Order of two Bloch levels at S in an orthorhombic lattice with space group Pmna

A particle in the infinite continuum has H = −∇² + V, with

V = −0.4 C₁ − 0.3 C₂ − 0.3 C₃
C₁ = cos x cos z
C₂ = sin y sin z
C₃ = cos y cos 2z

The coordinates are the phases bᵢ·r of the cell's reciprocal basis, so ∇² = ∂x² + 1.5∂y² + 0.5∂z², with energies in units of ħ²b₁²/2m. Reciprocal vectors G = (h, j, l) have integer entries, and |G|² = h² + 1.5j² + 0.5l².

At Bloch vector k = (1/2, 1/2, 0), sector A is even under (x, y, z) → (−x, y, z), and odd under (−x, −y, −z). Sector B is odd under (−x + π, −y, z + π) and (−x + π, y, −z + π). Bound their lowest levels, E_A and E_B, and Δ = E_B − E_A.

Bounds are rounded outwards (lower ones down, upper ones up). Percentages, and bounds on Δ for this V, come from the printed numbers.

Term by term V ≥ −(0.4×1 + 0.3×1 + 0.3×1) = −1, and subdividing the cell proves V ≥ v = −0.701.

Sector A has symmetrized waves of kinetic energy 0.625, 1.125, 1.125, …, of which 16 are needed.

function | kinetic energy t | mean square
f₁ = cos(x/2) sin(y/2) | 0.625 | 1/4
f₂ = cos(x/2) sin(y/2 + z) | 1.125 | 1/4
f₃ = cos(x/2) sin(y/2 − z) | 1.125 | 1/4
f₄ = cos(3x/2) sin(y/2) | 2.625 | 1/4
f₅ = cos(x/2) sin(y/2 + 2z) | 2.625 | 1/4
f₆ = cos(x/2) sin(y/2 − 2z) | 2.625 | 1/4
f₇ = cos(3x/2) sin(y/2 + z) | 3.125 | 1/4
f₈ = cos(3x/2) sin(y/2 − z) | 3.125 | 1/4
f₉ = cos(x/2) sin(3y/2) | 3.625 | 1/4
f₁₀ = cos(x/2) sin(3y/2 + z) | 4.125 | 1/4
f₁₁ = cos(x/2) sin(3y/2 − z) | 4.125 | 1/4
f₁₂ = cos(3x/2) sin(y/2 + 2z) | 4.625 | 1/4
f₁₃ = cos(x/2) sin(y/2 − 3z) | 5.125 | 1/4
f₁₄ = cos(x/2) sin(3y/2 + 2z) | 5.625 | 1/4
f₁₅ = cos(x/2) sin(3y/2 − 2z) | 5.625 | 1/4
f₁₆ = cos(x/2) sin(3y/2 + 3z) | 8.125 | 1/4

C₁f₁ = (1/4) f₂ + (1/4) f₃ + (1/4) f₇ + (1/4) f₈
C₂f₁ = (1/4) f₂ − (1/4) f₃ − (1/4) f₁₀ + (1/4) f₁₁
C₃f₁ = −(1/4) f₅ − (1/4) f₆ + (1/4) f₁₄ + (1/4) f₁₅
Vf₁ = −0.175 f₂ − 0.025 f₃ + 0.075 f₅ + 0.075 f₆ − 0.1 f₇ − 0.1 f₈ + 0.075 f₁₀ − 0.075 f₁₁ − 0.075 f₁₄ − 0.075 f₁₅
C₁f₂ = (1/4) f₁ + (1/4) f₄ + (1/4) f₅ + (1/4) f₁₂
C₂f₂ = (1/4) f₁ − (1/4) f₆ + (1/4) f₉ − (1/4) f₁₄
C₃f₂ = −(1/4) f₂ + (1/4) f₁₁ − (1/4) f₁₃ + (1/4) f₁₆
Vf₂ = −0.175 f₁ + 0.075 f₂ − 0.1 f₄ − 0.1 f₅ + 0.075 f₆ − 0.075 f₉ − 0.075 f₁₁ − 0.1 f₁₂ + 0.075 f₁₃ + 0.075 f₁₄ − 0.075 f₁₆

So f₁ has energy θ = 0.625, and squared couplings (after normalization) w₂ = 0.175² = 0.030625, w₃ = 0.025² = 0.000625, w₅ = 0.075² = 0.005625, w₆ = 0.075² = 0.005625, w₇ = 0.1² = 0.01, w₈ = 0.1² = 0.01, w₁₀ = 0.075² = 0.005625, w₁₁ = 0.075² = 0.005625, w₁₄ = 0.075² = 0.005625 and w₁₅ = 0.075² = 0.005625. Orthogonal to f₁ and f₂, H ≥ t + v ≥ 1.125 − 0.701 = 0.424. So E = 0.419 is a lower bound if the Schur complement of H − E on f₁ and f₂ is nonnegative. Each other function lowers that by at most the product of its couplings over t + v − E, which leaves 1/4 × [[a, b], [b, c]], with
a = 0.206 − 0.000625/0.005 − 0.01125/1.505 − 0.02/2.005 − 0.01125/3.005 − 0.01125/4.505 ≥ 0.0573
c = 0.781 − 0.025625/1.505 − 0.005625/2.505 − 0.005625/3.005 − 0.01/3.505 − 0.005625/4.005 − 0.005625/4.505 − 0.005625/7.005 ≥ 0.7535
|b| = |−0.175 + 0.001875/1.505 − 0.005625/3.005 + 0.005625/4.505| ≤ 0.1744
As a > 0 and ac ≥ b², E_A ≥ 0.419. From above, f₁ + u f₂ has energy (0.625 − 0.35 u + 1.2 u²)/(1 + u²), and u = 0.28 gives E_A ≤ 0.576.

Sector B starts at t = 0.625, 1.125, 1.125, …, of which 16 are needed.

function | t | mean square
g₁ = cos(x/2) cos(y/2) − sin(x/2) cos(y/2) | 0.625 | 1/2
g₂ = cos(x/2) cos(y/2 + z) + sin(x/2) cos(y/2 − z) | 1.125 | 1/2
g₃ = sin(x/2) cos(y/2 + z) + cos(x/2) cos(y/2 − z) | 1.125 | 1/2
g₄ = cos(3x/2) cos(y/2) + sin(3x/2) cos(y/2) | 2.625 | 1/2
g₅ = cos(x/2) cos(y/2 + 2z) − sin(x/2) cos(y/2 − 2z) | 2.625 | 1/2
g₆ = sin(x/2) cos(y/2 + 2z) − cos(x/2) cos(y/2 − 2z) | 2.625 | 1/2
g₇ = cos(3x/2) cos(y/2 + z) − sin(3x/2) cos(y/2 − z) | 3.125 | 1/2
g₈ = sin(3x/2) cos(y/2 + z) − cos(3x/2) cos(y/2 − z) | 3.125 | 1/2
g₉ = cos(x/2) cos(3y/2) − sin(x/2) cos(3y/2) | 3.625 | 1/2
g₁₀ = cos(x/2) cos(3y/2 + z) + sin(x/2) cos(3y/2 − z) | 4.125 | 1/2
g₁₁ = sin(x/2) cos(3y/2 + z) + cos(x/2) cos(3y/2 − z) | 4.125 | 1/2
g₁₂ = sin(3x/2) cos(y/2 + 2z) + cos(3x/2) cos(y/2 − 2z) | 4.625 | 1/2
g₁₃ = cos(x/2) cos(y/2 + 3z) + sin(x/2) cos(y/2 − 3z) | 5.125 | 1/2
g₁₄ = cos(x/2) cos(3y/2 + 2z) − sin(x/2) cos(3y/2 − 2z) | 5.625 | 1/2
g₁₅ = sin(x/2) cos(3y/2 + 2z) − cos(x/2) cos(3y/2 − 2z) | 5.625 | 1/2
g₁₆ = sin(x/2) cos(3y/2 + 3z) + cos(x/2) cos(3y/2 − 3z) | 8.125 | 1/2

C₁g₁ = (1/4) g₂ + (1/4) g₃ + (1/4) g₇ − (1/4) g₈
C₂g₁ = −(1/4) g₂ + (1/4) g₃ − (1/4) g₁₀ + (1/4) g₁₁
C₃g₁ = (1/4) g₅ − (1/4) g₆ + (1/4) g₁₄ − (1/4) g₁₅
Vg₁ = −0.025 g₂ − 0.175 g₃ − 0.075 g₅ + 0.075 g₆ − 0.1 g₇ + 0.1 g₈ + 0.075 g₁₀ − 0.075 g₁₁ − 0.075 g₁₄ + 0.075 g₁₅
C₁g₃ = (1/4) g₁ + (1/4) g₄ − (1/4) g₆ + (1/4) g₁₂
C₂g₃ = (1/4) g₁ − (1/4) g₅ − (1/4) g₉ − (1/4) g₁₅
C₃g₃ = (1/4) g₃ + (1/4) g₁₀ + (1/4) g₁₃ + (1/4) g₁₆
Vg₃ = −0.175 g₁ − 0.075 g₃ − 0.1 g₄ + 0.075 g₅ + 0.1 g₆ + 0.075 g₉ − 0.075 g₁₀ − 0.1 g₁₂ − 0.075 g₁₃ + 0.075 g₁₅ − 0.075 g₁₆

Here θ = 0.625, and w₂ = 0.025² = 0.000625, w₃ = 0.175² = 0.030625, w₅ = 0.075² = 0.005625, w₆ = 0.075² = 0.005625, w₇ = 0.1² = 0.01, w₈ = 0.1² = 0.01, w₁₀ = 0.075² = 0.005625, w₁₁ = 0.075² = 0.005625, w₁₄ = 0.075² = 0.005625 and w₁₅ = 0.075² = 0.005625. Keeping g₁ and g₃, with E = 0.419 below 1.125 − 0.701:
a = 0.206 − 0.000625/0.005 − 0.01125/1.505 − 0.02/2.005 − 0.01125/3.005 − 0.01125/4.505 ≥ 0.0573
c = 0.631 − 0.025625/1.505 − 0.005625/2.505 − 0.005625/3.005 − 0.01/3.505 − 0.005625/4.005 − 0.005625/4.505 − 0.005625/7.005 ≥ 0.6035
|b| = |−0.175 − 0.001875/1.505 + 0.005625/3.005 − 0.005625/4.505| ≤ 0.1757
As a > 0 and ac ≥ b², E_B ≥ 0.419. From above, g₁ + u g₃ has energy (0.625 − 0.35 u + 1.05 u²)/(1 + u²), and u = 0.36 gives E_B ≤ 0.563.

So far −0.157 ≤ Δ ≤ 0.144, which leaves the order open. Now let P project on a sector's n functions of least kinetic energy, listed above or not. Ritz's upper bound ignores the rest. Schur's lower bound keeps the couplings to them, but lowers V to −0.701 among them. Aronszajn's lowers W = V + 0.701 ≥ 0 to WP(PWP)⁻¹PW, and also bounds the second level, which Temple's inequality needs.

sector | n | Ritz (upper) | Schur | Aronszajn | Temple | (upper − best lower)/splitting | time
A | 1 | 0.63 | 0.31 | 0.35 | no bound | 1676% | 3 ms
A | 3 | 0.576 | 0.550 | 0.551 | 0.484 | 150% | 3 ms
A | 8 | 0.5633 | 0.5558 | 0.5560 | 0.5227 | 44% | 4 ms
A | 18 | 0.55725 | 0.55711 | 0.55711 | 0.55583 | 0.84% | 4 ms
A | 41 | 0.5571308 | 0.5571269 | 0.5571269 | 0.5570609 | 0.023% | 8 ms
A | 93 | 0.55712719 | 0.55712717 | 0.55712717 | 0.55712699 | 0.00012% | 17 ms
B | 1 | 0.63 | 0.31 | 0.35 | no bound | 1676% | 3 ms
B | 3 | 0.562 | 0.533 | 0.535 | 0.434 | 162% | 3 ms
B | 8 | 0.5458 | 0.5394 | 0.5395 | 0.4957 | 38% | 3 ms
B | 18 | 0.54061 | 0.54040 | 0.54040 | 0.53769 | 1.3% | 4 ms
B | 41 | 0.5404225 | 0.5404183 | 0.5404183 | 0.5403246 | 0.025% | 6 ms
B | 93 | 0.54041860 | 0.54041857 | 0.54041857 | 0.54041816 | 0.00018% | 17 ms

Hence −0.01670862 ≤ Δ ≤ −0.01670857, and B is lower. Among all the levels at this k (uncertified), E_A is shared by bands 3 and 4 and E_B is shared by bands 1 and 2.

First-order perturbation theory gives Δ = 0, missing the splitting. Second order gives 0.625 − 0.03125/0.5 − 0.01125/2 − 0.02/2.5 − 0.01125/3.5 − 0.01125/5 ≈ 0.5434 for A, which is provably too low, by about 82% of |Δ|. For B it gives 0.625 − 0.03125/0.5 − 0.01125/2 − 0.02/2.5 − 0.01125/3.5 − 0.01125/5 ≈ 0.5434, which is provably too high, by about 18% of |Δ|.

With λV in place of V, second order predicts Δ ≈ 0 at every λ.

λ | certified Δ
−1 | [0.0167, 0.0168]
0.25 | [−0.000337, −0.000336]
0.5 | [−0.00255, −0.00254]
1 | [−0.0168, −0.0167]
2 | [−0.0800, −0.0799]
4 | [−0.266, −0.265]